Building a superpotential for a Gaussian shell, one function at a time

In the continuum in three dimensions, H = −∇² + V(r) (ħ = 1, mass ½), with V(r) = −40e^(−(r − 5)²). Bound the lowest level E with ℓ = 0 and with ℓ = 1 by factorizing H. Errors are relative to the binding energy.

Bounds are rounded outwards (lower ones down, upper ones up). Errors come from the printed numbers, unless stated otherwise.

For ℓ = 0 and any φ(r), let A = d/dr − 1/r + φ. On reduced radial functions H = A†A + L, where L = V + φ′ + 2φ/r − φ², so E ≥ inf L (Barta), as A†A ≥ 0. If the solution of Au = 0 has a finite norm and energy, it gives the upper bound ⟨L⟩. Maximizing inf L is a convex problem. Of 27 candidate terms, each step adds the one that does best and can be rounded and proved in interval arithmetic, with near ties going to the shorter formula. A few of the others, picked by rank, are compared with it, using unrounded and uncertified optima. The tables give each step's bounds, L at a few radii, and the time to round and prove the lower bound. Errors are measured from the middle of the node count's interval.

1. Alone, a constant leaves an error of 17%. Using r e^(−0.25r²) instead would make it about the same, and using r/√(400 + r²) instead would make it about the same. With φ = 0.2, L = 0.4/r − 0.04 − 40e^(−(r − 5)²) ≥ −40, tightest at r ≈ 5.0. Here u = r exp(−0.2r).
2. Adding r e^(−0.5r) removes 29% of the error. That gain would be 68% as large with r e^(−0.04r²), 2.0% with 1/(20 + r) and under 1% with 1/r. With φ = 6 − 15r e^(−0.5r), L = 12/r − 36 − 45e^(−0.5r) + 187.5r e^(−0.5r) − 40e^(−(r − 5)²) − 225r²e^(−r) ≥ −38.3, tightest at r ≈ 5.0. Here u = r exp(−6r − 60e^(−0.5r) − 30r e^(−0.5r)).
3. Adding 1/(20 + r) removes 14% of the error. That gain would be 99% as large with r/(4 + r²), 42% with r e^(−0.2r) and 3.7% with 1/r. With φ = −6 − 24r e^(−0.5r) + 399/(20 + r), L = −12/r − 36 + 798/(r(20 + r)) + 4788/(20 + r) − 72e^(−0.5r) − 276r e^(−0.5r) − 40e^(−(r − 5)²) − 159600/(20 + r)² + 19152r e^(−0.5r)/(20 + r) − 576r²e^(−r) ≥ −37.7, tightest at r ≈ 5.0.

A validated node count gives −34.06 < E < −34.05.
step | lower | error | upper | error | L(4) | L(4.7) | L(5) | L(5.3) | L(6) | time
1 | −40 | 17% | −7.4 | 78% | −14.7 | −36.5 | −40.0 | −36.5 | −14.7 | 6 ms
2 | −38.3 | 12% | −30.2 | 11% | −18.2 | −35.5 | −38.2 | −34.8 | −15.0 | 20 ms
3 | −37.7 | 11% | u ∉ L² | – | −18.9 | −34.7 | −37.7 | −34.7 | −16.9 | 50 ms

Refitting without one term multiplies the final unrounded error by 1.0 (a constant), 1.7 (r e^(−0.5r)) and 1.2 (1/(20 + r)).

For ℓ = 1, L = V + φ′ + 4φ/r − φ².

1. Alone, a constant leaves an error of 17%. Using r/√(400 + r²) instead would make it about the same, and using r/(400 + r²) instead would make it about the same. With φ = 0.4, L = 1.6/r − 0.16 − 40e^(−(r − 5)²) ≥ −39.9, tightest at r ≈ 5.0. Here u = r² exp(−0.4r).
2. Adding r e^(−0.5r) removes 29% of the error. That gain would be 68% as large with r e^(−0.04r²). With φ = 6 − 14r e^(−0.5r), L = 24/r − 36 − 70e^(−0.5r) + 175r e^(−0.5r) − 40e^(−(r − 5)²) − 196r²e^(−r) ≥ −38.2, tightest at r ≈ 5.0. Here u = r² exp(−6r − 56e^(−0.5r) − 28r e^(−0.5r)).
3. Adding 1/(5 + r) removes 14% of the error. That gain would be 98% as large with r/√(400 + r²). With φ = 1 − 27r e^(−0.5r) + 103/(5 + r), L = 4/r − 1 + 412/(r(5 + r)) − 206/(5 + r) − 135e^(−0.5r) + 67.5r e^(−0.5r) − 10712/(5 + r)² − 40e^(−(r − 5)²) + 5562r e^(−0.5r)/(5 + r) − 729r²e^(−r) ≥ −37.6, tightest at r ≈ 5.0.

A validated node count gives −33.98 < E < −33.97.
step | lower | error | upper | error | L(4) | L(4.7) | L(5) | L(5.3) | L(6) | time
1 | −39.9 | 17% | −10.4 | 69% | −14.5 | −36.4 | −39.8 | −36.4 | −14.6 | 9 ms
2 | −38.2 | 12% | −30.7 | 9.6% | −16.9 | −35.1 | −38.1 | −34.9 | −15.4 | 20 ms
3 | −37.6 | 11% | −31.9 | 6.1% | −19.2 | −34.8 | −37.6 | −34.5 | −16.6 | 60 ms

At step 3 the dual optimum (uncertified), the lowest-energy distribution that these terms can't rule out, puts probabilities 0.002, 0.973 and 0.025 at r ≈ 0.394, 5.03 and 12.0. Its ⟨r⟩ ≈ 5.19 and ⟨V⟩ ≈ −38.9 compare with the true 5.00 and −36.8.

These factorizations alone put the excitation energy below 6.